Freezing one spin at a time: a lower bound for a C₁₁H₁₁ anion with one hexagon in the Hubbard model

The neutral parent is C₁₁H₁₁, with the SMILES [CH2]C1=CC(=CC=C)C(=C)C=C1. Its 11 carbons, numbered in that order, have one π orbital each, and the 11 bonds are 1–2–…–7, 8–9, 10–11, 2–11, 4–8 and 8–10. The Hamiltonian is H = −t Σ hᵢⱼ + U Σ nᵢ↑nᵢ↓, where hᵢⱼ = Σσ (c†ᵢσ cⱼσ + h.c.) hops along a bond. Here t = 1 and U = 3, so energies are in units of t.

We bound E₀, the lowest energy of this finite lattice model with 12 π electrons, from below using only 11×11 matrices.

Bounds are rounded outwards (lower ones down, upper ones up), unless marked “about”. Gaps and percentages come from the printed numbers.

The Hückel levels are ±2.275, ±1.637, ±1.414, ±1, ±0.380 and 0, so 12 free electrons close a shell below a gap of 0.380. Minimizing the one-body part and the interaction separately gives about −10.41. From above, the best determinant found, which breaks spin symmetry with |n↑ − n↓| up to 0.82, gives −4.184 and a Lanczos vector of spin 0 over 213,444 determinants gives E₀ ≤ −5.363, a correlation energy of 1.179.

Every multiplet has a state with six electrons of each spin. Write H = H↑ + H↓, where H↑ has the up spins' one-body terms and half of the interaction. The down electrons don't move in H↑ (a Falicov–Kimball model), so its minimum is found by freezing them on six atoms, raising those by 1.5, and filling the lowest six levels. H↓ has the same minimum. There are 462 patterns, and all were bounded in interval arithmetic in 0.03 s. These are the lowest eight and the highest two. A bond is cut if just one of its ends holds a frozen electron.

frozen on | equivalent patterns | bonds cut | moving electrons there | energy ≥
{2, 4, 6, 8, 9, 10} | 1 | 8 | 1.88 | −3.1957
{2, 4, 6, 9, 10, 11} | 1 | 9 | 1.93 | −3.1300
{2, 3, 4, 6, 9, 10} | 1 | 9 | 1.93 | −3.0908
{2, 4, 5, 6, 9, 10} | 1 | 9 | 1.92 | −3.0828
{1, 2, 3, 6, 8, 11} | 1 | 7 | 1.90 | −3.0488
{1, 2, 4, 6, 8, 11} | 1 | 8 | 1.96 | −3.0477
{2, 4, 6, 8, 9, 11} | 1 | 8 | 1.99 | −3.0463
{2, 4, 6, 7, 9, 10} | 1 | 10 | 1.97 | −3.0379
{1, 2, 3, 6, 7, 9} | 1 | 4 | 2.50 | −2.2879
{1, 2, 8, 9, 10, 11} | 1 | 2 | 2.70 | −2.2833

With {2, 4, 6, 8, 9, 10} frozen, the filled levels are −1.482, −1.038, −0.500, −0.399, 0 and 0.224, and the next is 1.599. Before rounding, the filled levels add up to the table's first energy, so E₀ ≥ 2×(−3.1957) = −6.3914. That closes 80% of the distance from −10.41 to the upper bound and leaves 87% of the correlation energy.

Nothing yet makes the frozen and the moving electrons share one density, as the two spins do at Sᶻ = 0 in any multiplet. Adding Σ wᵢ(nᵢ↑ − nᵢ↓) to H↑ and subtracting it from H↓ leaves H unchanged, and keeps the halves mirror images. A moving electron now pays wᵢ and a frozen one −wᵢ. The table gives densities per spin and atom for the pattern above, each rounded on its own, and tuned values of w, with w₁ = 0.

atom | frozen | moving | trial state | w
1 | 0 | 0.88 | 0.55 | 0
2 | 1 | 0.29 | 0.54 | −0.2
3 | 0 | 0.80 | 0.59 | −0.09
4 | 1 | 0.30 | 0.56 | −0.18
5 | 0 | 0.80 | 0.59 | −0.08
6 | 1 | 0.25 | 0.54 | −0.16
7 | 0 | 0.85 | 0.55 | −0.04
8 | 1 | 0.52 | 0.52 | −0.18
9 | 1 | 0.25 | 0.53 | −0.03
10 | 1 | 0.27 | 0.52 | −0.15
11 | 0 | 0.78 | 0.51 | −0.16

lowest patterns now | bonds cut | filled levels' sum ≥ | Σw over the pattern | energy ≥
{1, 3, 4, 6, 8, 11} | 9 | −3.7004 | −0.77 | −2.9304
{1, 3, 6, 8, 9, 11} | 9 | −3.5457 | −0.62 | −2.9257
{1, 3, 5, 6, 8, 11} | 10 | −3.5952 | −0.67 | −2.9252
{1, 4, 6, 7, 9, 10} | 8 | −3.4849 | −0.56 | −2.9249
{1, 2, 4, 7, 9, 10} | 9 | −3.5248 | −0.6 | −2.9248
{1, 3, 4, 6, 9, 10} | 9 | −3.5325 | −0.61 | −2.9225

So E₀ ≥ 2×(−2.9304) = −5.8608, and the gap shrinks by 52%, to 42% of the correlation energy. For other U and electron numbers N the same steps give:

U | N | a lowest pattern at w = 0 | bonds cut | E₀ ≥ | with tuned w | E₀ ≤ (determinant)
−4 | 12 | {1, 3, 5, 7, 8, 11} | 11 | −31.239 | −30.966 | −29.091
0.5 | 12 | {2, 4, 6, 8, 9, 10} | 8 | −11.981 | −11.848 | −11.758
2 | 12 | {2, 4, 6, 8, 9, 10} | 8 | −8.386 | −7.966 | −6.930
4 | 12 | {2, 4, 6, 8, 9, 10} | 8 | −4.610 | −4.018 | −1.946
8 | 12 | {2, 4, 6, 8, 9, 10} | 8 | 1.280 | 1.884 | 4.252
16 | 12 | {2, 4, 6, 8, 9, 10} | 8 | 10.739 | 11.153 | 13.265
3 | 10 | {1, 3, 5, 7, 11} | 8 | −9.392 | −8.861 | −7.184
3 | 14 | {2, 3, 4, 6, 8, 10, 11} | 5 | −1.733 | −0.692 | 0.811